Counting the bound states of a well between two plateaus

(a) A particle on the line has H = −d²/dx² + V with V = 4 tanh⁴x + tanh²x + 9 tanh x (ħ²/2m = 1). How many levels E₀ < E₁ < … lie below the continuum? Also enclose the highest of them.
(b) As in (a), with V = 4 tanh⁴x + 2 tanh²x + 9 tanh x.
(c) As in (a), with V = 4 tanh⁴x + 4 tanh²x + 9 tanh x.

Bounds are rounded outwards (lower ones down, upper ones up). Gaps and percentages come from the rounded numbers as printed.

(a) Put t = tanh x ∈ (−1, 1), so that t′ = 1 − t² and V = 4t⁴ + t² + 9t, which tends to −4 on the left and 14 on the right. The continuum starts at −4, which is also the min–max value of any level that doesn't exist.

The Rosen–Morse potential V₀ = 12t² + 9t has levels eₙ = 12 − (3 − n)² − (81/4)/(3 − n)² while 3 − n > 3√2/2, and a continuum from 3. Since
  V − V₀ + 7 = 4t⁴ − 11t² + 7 = (1 − t²)(7 − 4t²) ≥ 0
min–max gives E₁ ≥ 3 − 7 = −4. So there is at most one level.

Take ψ = φ = e^(−17x/6) sech³x, so that ψ′/φ = −3t − 17/6. Averaging over the normalized φ², (n + 6)⟨tⁿ⁺¹⟩ = n⟨tⁿ⁻¹⟩ − (17/3)⟨tⁿ⟩, so ⟨t⟩ = −17/18, ⟨t²⟩ = 49/54 and ⟨t⁴⟩ = 29947/34992. Then
  kinetic = ⟨9t² + 17t + 289/36⟩ = 49/6 − 289/18 + 289/36 = 5/36
  potential = ⟨4t⁴ + t² + 9t⟩ = 29947/8748 + 49/54 − 17/2 = −36473/8748
and E₀ ≤ 5/36 − 36473/8748 = −17629/4374 < −4.0304. That is below −4, so the count is exactly one.

For real W(x), integrating ‖ψ′ + Wψ‖² by parts gives H = A†A + U, with A = d/dx + W and U = V + W′ − W². As A†A ≥ 0, E₀ ≥ inf U, and a number lies under U if the difference can be written with no negative term. With W = kt² + bt + a, U = (4 − k²)t⁴ − (2bk + 2k)t³ + (−2ak − b² − b + 1)t² + (−2ab + 2k + 9)t + b − a², and inf U is largest near a = 2.14, b = 0.900 and k = −1.43. For W = −11t²/8 + t + 35/16,
  W′ = 11t³/4 − t² − 11t/4 + 1 and W² = 121t⁴/64 − 11t³/4 − 321t²/64 + 35t/8 + 1225/256
  U = 135t⁴/64 + 11t³/2 + 321t²/64 + 15t/8 − 969/256
  U + 323/80 = (135/64)(t² + 176t/135 + 1/3)² + (209/8640)(t + 180/209)² + 7/267520 ≥ 0
so E₀ ≥ −323/80 = −4.0375.

So −4.0375 ≤ E₀ ≤ −4.0304, a gap of 22% of its binding energy (0.0324). Numerically (uncertified) E₀ ≈ −4.03240. On the same scale the lower bound misses it by 16%, and the upper by 6.2%.

(b) Put t = tanh x ∈ (−1, 1), so that t′ = 1 − t² and V = 4t⁴ + 2t² + 9t, which tends to −3 on the left and 15 on the right. The continuum starts at −3, which is also the min–max value of any level that doesn't exist.

The Rosen–Morse potential V₀ = 12t² + 9t has levels eₙ = 12 − (3 − n)² − (81/4)/(3 − n)² while 3 − n > 3√2/2, and a continuum from 3. Since
  V − V₀ + 6 = 4t⁴ − 10t² + 6 = (1 − t²)(6 − 4t²) ≥ 0
min–max gives E₁ ≥ 3 − 6 = −3. So there is at most one level.

Take ψ = φ = e^(−13x/5) sech³x, so that ψ′/φ = −3t − 13/5. Averaging over the normalized φ², (n + 6)⟨tⁿ⁺¹⟩ = n⟨tⁿ⁻¹⟩ − (26/5)⟨tⁿ⟩, so ⟨t⟩ = −13/15, ⟨t²⟩ = 59/75 and ⟨t⁴⟩ = 3841/5625. Then
  kinetic = ⟨9t² + 78t/5 + 169/25⟩ = 177/25 − 338/25 + 169/25 = 8/25
  potential = ⟨4t⁴ + 2t² + 9t⟩ = 15364/5625 + 118/75 − 39/5 = −19661/5625
and E₀ ≤ 8/25 − 19661/5625 = −17861/5625 < −3.175. That is below −3, so the count is exactly one.

With W = bt² + a, U = (4 − b²)t⁴ − 2bt³ + (2 − 2ab)t² + (2b + 9)t − a², and inf U is largest near a = 1.42 and b = −1.91. For W = 7/5 − 47t²/25,
  W′ = 94t³/25 − 94t/25 and W² = 2209t⁴/625 − 658t²/125 + 49/25
  U = 291t⁴/625 + 94t³/25 + 908t²/125 + 131t/25 − 49/25
  U + 13/4 = (t + 2/3)²[(t + 1)(291t/625 + 1671/625) + 3192/18125] + (1183/54375)(t + 27/26)² ≥ 0
so E₀ ≥ −13/4 = −3.25.

So −3.250 ≤ E₀ ≤ −3.175, a gap of 42% of its binding energy (0.180). Numerically (uncertified) E₀ ≈ −3.1800. On the same scale the lower bound misses it by 39%, and the upper by 2.8%.

(c) Put t = tanh x ∈ (−1, 1), so that t′ = 1 − t² and V = 4t⁴ + 4t² + 9t, which tends to −1 on the left and 17 on the right. The continuum starts at −1, which is also the min–max value of any level that doesn't exist.

The Rosen–Morse potential V₀ = 12t² + 9t has levels eₙ = 12 − (3 − n)² − (81/4)/(3 − n)² while 3 − n > 3√2/2, and a continuum from 3. Since
  V − V₀ + 4 = 4t⁴ − 8t² + 4 = 4(1 − t²)² ≥ 0
min–max gives E₁ ≥ 3 − 4 = −1. So there is at most one level.

Take ψ = φ = e^(−9x/4) sech³x, so that ψ′/φ = −3t − 9/4. Averaging over the normalized φ², (n + 6)⟨tⁿ⁺¹⟩ = n⟨tⁿ⁻¹⟩ − (9/2)⟨tⁿ⟩, so ⟨t⟩ = −3/4, ⟨t²⟩ = 5/8 and ⟨t⁴⟩ = 367/768. Then
  kinetic = ⟨9t² + 27t/2 + 81/16⟩ = 45/8 − 81/8 + 81/16 = 9/16
  potential = ⟨4t⁴ + 4t² + 9t⟩ = 367/192 + 5/2 − 27/4 = −449/192
and E₀ ≤ 9/16 − 449/192 = −341/192 < −1.776. That is below −1, so the count is exactly one.

With W = kt² + bt + a, U = (4 − k²)t⁴ − (2bk + 2k)t³ + (−2ak − b² − b + 4)t² + (−2ab + 2k + 9)t + b − a², and inf U is largest near a = 1.82, b = 1.57 and k = −1.13. For W = −7t²/6 + 23t/15 + 9/5,
  W′ = 7t³/3 − 23t²/15 − 7t/3 + 23/15 and W² = 49t⁴/36 − 161t³/45 − 416t²/225 + 138t/25 + 81/25
  U = 95t⁴/36 + 266t³/45 + 971t²/225 + 86t/75 − 128/75
  U + 911/500 = (t + 1/5)²[(95/36)(t + 23/25)² + 47/39375] + (289/8750)(t + 226/255)² ≥ 0
so E₀ ≥ −911/500 = −1.822.

So −1.822 ≤ E₀ ≤ −1.776, a gap of 5.9% of its binding energy (0.784). Numerically (uncertified) E₀ ≈ −1.7844. On the same scale the lower bound misses it by 4.8%, and the upper by 1.1%.